Rydberg blockade on a king's graph with vacancies (20 atoms), at detuning Δ = 1

20 atoms sit on a square grid of spacing 1 (dots are empty):
  1  .  2  3  4
  5  6  7  8  9
  . 10 11 12 13
  . 14 15 16 17
  . 18  . 19 20
A radius of 1.6 blockades 51 pairs. No such pair may be doubly excited. In units of half the Rabi frequency, H = −Σ σˣᵢ − Δk on the allowed configurations, where k counts excited atoms and Δ = 1. Bound the lowest energy E₀.

Bounds, including those on Hψ/ψ, ⟨k⟩ and the cliques' levels, are rounded outwards (lower ones down, upper ones up). Widths come from the printed bounds.

Keeping the blockade only inside the cliques {1,5,6}, {2,3,7}, {4}, {8,9,12,13}, {10,11,14,15}, {16,17,19,20}, {18} enlarges the space, which can only lower the energy. Each clique is then a superatom whose drive grows as √size, with lowest level −(1 + √(1 + 4×4))/2 > −2.562, −(1 + √(1 + 4×3))/2 > −2.303 and −(1 + √(1 + 4×1))/2 > −1.619, so E₀ ≥ −3×2.562 − 2×2.303 − 2×1.619 = −15.53.

Off-diagonal elements are ≤ 0, so E₀ ≥ min Hψ/ψ for any ψ > 0 (Barta). The N(k) configurations with k excitations leave at most F(k) atoms free to be excited. Take ψ = 0.8ᵏ. Then Hψ/ψ (last column) is lowest for an excited set that leaves the most free:
k | N | such a set | its free atoms | F | −k/0.8 − k − 0.8F ≥
0 | 1 | {} | {1…20} | 20 | −16
1 | 20 | {1} | {2,3,4,7…20} | 17 | −15.85
2 | 139 | {1,18} | {2,3,4,7…13,16,17,19,20} | 14 | −15.7
3 | 427 | {1,2,4} | {10…20} | 11 | −15.55
4 | 600 | {1,2,4,18} | {10,11,12,13,16,17,19,20} | 8 | −15.4
5 | 363 | {1,2,4,10,18} | {12,13,16,17,19,20} | 6 | −16.05
6 | 90 | {1,2,4,10,12,18} | {19,20} | 2 | −15.1
7 | 8 | {1,2,4,10,12,18,19} | {} | 0 | −15.75
So this ψ gives E₀ ≥ −16.05. From above, ψ = 0.8ᵏ weights the rows by N×0.64ᵏ ≈ 1, 12.8, 56.9, 112, 101, 39.0, 6.18, 0.352. The unrounded weights give ⟨k⟩ ≥ 3.343, so E₀ ≤ −(1 + 2/0.8)⟨k⟩ ≤ −11.70.

Now let ψ be any function of k. Barta gives E₀ ≥ −15.6 if every ratio r(k) = ψ(k+1)/ψ(k) has F(k)r(k) ≤ 15.6 − k − k/r(k−1). Rounding each down:
  r(0) = 15.6/20 → 0.78
  r(1) = (15.6 − 1 − 1/0.78)/17 → 0.783
  r(2) = (15.6 − 2 − 2/0.783)/14 → 0.788
  r(3) = (15.6 − 3 − 3/0.788)/11 → 0.799
  r(4) = (15.6 − 4 − 4/0.799)/8 → 0.824
  r(5) = (15.6 − 5 − 5/0.824)/6 → 0.755
  r(6) = (15.6 − 6 − 6/0.755)/2 → 0.826
and finally 15.6 − 7 − 7/0.826 ≈ 0.13 ≥ 0. This is a tridiagonal eigenproblem with squared off-diagonals (k+1)F(k) = 20, 34, 42, 44, 40, 36, 14. Rayleigh's upper bound replaces F(k) by its mean (k+1)N(k+1)/N(k), giving 20, 2²×139/20 ≈ 27.8, 3²×427/139 ≈ 27.6, 4²×600/427 ≈ 22.5, 5²×363/600 ≈ 15.1, 6²×90/363 ≈ 8.93, 7²×8/90 ≈ 4.36.

Barta's and Rayleigh's bounds, each optimized separately, with parameters counted after symmetry and widths relative to the 5.7601 that driving provably gains below −7:
  ψ(k), from the two tridiagonal eigenvalues (7 parameters): [−15.5933, −11.8056], 66%
  a factor per excited atom (20 parameters, 0.2 s): [−14.2850, −12.7099], 27%
  × a function of k (26 parameters, 0.1 s): [−13.7735, −12.7195], 18%
  × a factor per free atom (42 parameters, 0.6 s): [−13.0138, −12.7548], 4.5%
  × pair factors at distance 2 in the blockade graph (100 parameters, 3 s): [−12.8916, −12.7572], 2.3%
  eigenvector (all 1648 configurations): [−12.7602, −12.7601]

Elsewhere ψ(k) gives [−4.31, −3.90] at Δ = −4, [−11.64, −8.94] at Δ = 0, [−20.43, −16.35] at Δ = 2 and [−140.71, −140.21] at Δ = 20. For large Δ the ends approach −7Δ − 14/Δ and −7Δ − 4.36/Δ.